Testing the textbook uncertainty estimate for a Coulomb-plus-cubic potential in two dimensions

(a) A particle in two dimensions has H = −∇² + V with V = r³/2 − 16/r (ħ²/2m = 1). E₀ is its lowest energy with angular momentum ℓ = 1. The kinetic energy here is at least 4/⟨r²⟩. Let C be the minimum over s > 0 of F = 4/s² + V(s). Prove or refute the claim E₀ ≥ C.
(b) E₀ is its lowest energy with angular momentum ℓ = 2. The kinetic energy here is at least 9/⟨r²⟩. Let C be the minimum over s > 0 of F = 9/s² + V(s). The rest is as in (a).
(c) E₀ is its lowest energy with angular momentum ℓ = 3. The kinetic energy here is at least 16/⟨r²⟩. Let C be the minimum over s > 0 of F = 16/s² + V(s). The rest is as in (a).

Bounds, including those on C, are rounded outwards (lower ones down, upper ones up). Gaps and percentages come from the rounded numbers as printed.

(a) Writing ψ = re^(iθ)f(r) makes f a radial function in 4 dimensions, with ∇²f = f″ + 3f′/r and weight r³.

Jensen's inequality would settle it if V were convex in r², but −16/r is concave in it. Here F = s³/2 − 16/s + 4/s², and
  s²(F + 16) = s⁵/2 + 16s² − 16s + 4 = 16(s − 1/2)² + s⁵/2 ≥ 0
while F(1/2) = 1/16 − 32 + 16 = −255/16 < −15.937. So C is at most that, and at least −16.

The state f = e^(−ar) has ⟨rⁿ⁺¹⟩/⟨rⁿ⟩ = (n + 4)/(2a), and kinetic energy a². So ⟨H⟩ = a² + 15/(2a³) − 32a/3, which has a minimum near a = 5.35, and a = 5 gives E₀ ≤ 25 + 3/50 − 160/3 = −4241/150 < −28.273. That is less than C, so the claim is false.

A valid lower bound. For real W(r), integrating ‖f′ + Wf‖² by parts gives H = A†A + U, with A = d/dr + W and U = V + div W − W², where div W = W′ + 3W/r (it is enough to treat f that vanish near r = 0). As A†A ≥ 0, E₀ ≥ inf U, and a number lies under U if the difference can be written with no negative term. With W = br + a, U = r³/2 − b²r² − 2abr + 4b − a² + (3a − 16)/r, and inf U is largest near a = 5.33 and b = 0.0197. For W = r/40 + 16/3,
  div W = 1/10 + 16/r and W² = r²/1600 + 4r/15 + 256/9
  U = r³/2 − r²/1600 − 4r/15 − 2551/90
  U + 1421/50 = r³/2 − r²/1600 − 4r/15 + 17/225 = (1/2)r(r − 2/5)² + (169/425)(r − 17/39)² + 47r²/27200 ≥ 0
so E₀ ≥ −1421/50 = −28.42.

So −28.420 ≤ E₀ ≤ −28.273, a gap of 0.51% of the kinetic energy (28.6). Numerically (uncertified) E₀ ≈ −28.3954. On the same scale the lower bound misses it by 0.086%, and the upper by 0.43%. C ≈ −15.9380 lies above the numerical E₀ by 44% of that scale.

(b) Writing ψ = r²e^(2iθ)f(r) makes f a radial function in 6 dimensions, with ∇²f = f″ + 5f′/r and weight r⁵.

Jensen's inequality would settle it if V were convex in r², but −16/r is concave in it. Here F = s³/2 − 16/s + 9/s², and
  s²(F + 261/40) = s⁵/2 + 261s²/40 − 16s + 9 = (s − 1)²(s³/2 + s² + 3s/2 + 13/2) + (81/40)(s − 10/9)² ≥ 0
while F(1) = 1/2 − 16 + 9 = −13/2 = −6.5. So C is at most that, and at least −261/40 = −6.525.

The state f = e^(−ar) has ⟨rⁿ⁺¹⟩/⟨rⁿ⟩ = (n + 6)/(2a), and kinetic energy a². So ⟨H⟩ = a² + 21/a³ − 32a/5, which has a minimum near a = 3.43, and a = 7/2 gives E₀ ≤ 49/4 + 24/49 − 112/5 = −9467/980 < −9.660. That is less than C, so the claim is false.

A valid lower bound. For real W(r), integrating ‖f′ + Wf‖² by parts gives H = A†A + U, with A = d/dr + W and U = V + div W − W², where div W = W′ + 5W/r (it is enough to treat f that vanish near r = 0). With W = kr + b + a/r, U = r³/2 − k²r² − 2bkr − 2ak − b² + 6k + (−2ab + 5b − 16)/r + (4a − a²)/r², and inf U is largest near a = 0.0646, b = 2.95 and k = 0.398. For W = 2r/5 + 74/25 + 31/(500r),
  div W = 12/5 + 74/(5r) + 31/(125r²) and W² = 4r²/25 + 296r/125 + 5507/625 + 1147/(3125r) + 961/(250000r²)
  U = r³/2 − 4r²/25 − 296r/125 − 4007/625 − 4897/(3125r) + 61039/(250000r²)
  r²(U + 489/50) = r⁵/2 − 4r⁴/25 − 296r³/125 + 4211r²/1250 − 4897r/3125 + 61039/250000 = (r − 11/10)²[(r − 2/5)²(r/2 + 5549/4400) + 36523r²/532400 + 43r/60500] + 683r⁴/66550 + 3r³/4840 ≥ 0
so E₀ ≥ −489/50 = −9.78.

So −9.780 ≤ E₀ ≤ −9.660, a gap of 1.0% of the kinetic energy (11.6). Numerically (uncertified) E₀ ≈ −9.6947. On the same scale the lower bound misses it by 0.74%, and the upper by 0.30%. C ≈ −6.5052 lies above the numerical E₀ by 27% of that scale.

(c) Writing ψ = r³e^(3iθ)f(r) makes f a radial function in 8 dimensions, with ∇²f = f″ + 7f′/r and weight r⁷.

Jensen's inequality would settle it if V were convex in r², but −16/r is concave in it. Here F = s³/2 − 16/s + 16/s², and
  s²(F + 39/20) = s⁵/2 + 39s²/20 − 16s + 16 = s(s − 3/2)²(s²/2 + 3s/2 + 27/8) + (87/10)(s − 3775/2784)² + 691/178176 ≥ 0
while F(3/2) = 27/16 − 32/3 + 64/9 = −269/144 < −1.868. So C is at most that, and at least −39/20 = −1.95.

Take f = φ = √r·e^(−7r/2), so that f′/φ = 1/(2r) − 7/2. Averaging over the normalized φ², ⟨rⁿ⁺¹⟩/⟨rⁿ⟩ = (n + 9)/7, so ⟨1/r²⟩ = 7/8, ⟨1/r⟩ = 7/8 and ⟨r³⟩ = 990/343. Then
  kinetic = ⟨49/4 − 7/(2r) + 1/(4r²)⟩ = 49/4 − 49/16 + 7/32 = 301/32
  potential = ⟨r³/2 − 16/r⟩ = 495/343 − 14 = −4307/343
and E₀ ≤ 301/32 − 4307/343 < −3.150. That is less than C, so the claim is false.

A valid lower bound. For real W(r), integrating ‖f′ + Wf‖² by parts gives H = A†A + U, with A = d/dr + W and U = V + div W − W², where div W = W′ + 7W/r (it is enough to treat f that vanish near r = 0). With W = kr + b + a/r, U = r³/2 − k²r² − 2bkr − 2ak − b² + 8k + (−2ab + 7b − 16)/r + (6a − a²)/r², and inf U is largest near a = 0.379, b = 1.37 and k = 0.971. For W = r + 13/10 + 13/(30r),
  div W = 8 + 91/(10r) + 13/(5r²) and W² = r² + 13r/5 + 767/300 + 169/(150r) + 169/(900r²)
  U = r³/2 − r² − 13r/5 + 1633/300 − 602/(75r) + 2171/(900r²)
  r²(U + 661/200) = r⁵/2 − r⁴ − 13r³/5 + 5249r²/600 − 602r/75 + 2171/900 = (r − 8/5)²[(1/2)r(r − 2/3)² + (19/15)(r − 491/570)² + 229/513000] + 559/112500 ≥ 0
so E₀ ≥ −661/200 = −3.305.

So −3.305 ≤ E₀ ≤ −3.150, a gap of 1.7% of the kinetic energy (8.92). Numerically (uncertified) E₀ ≈ −3.2277. On the same scale the lower bound misses it by 0.87%, and the upper by 0.87%. C ≈ −1.9024 lies above the numerical E₀ by 15% of that scale.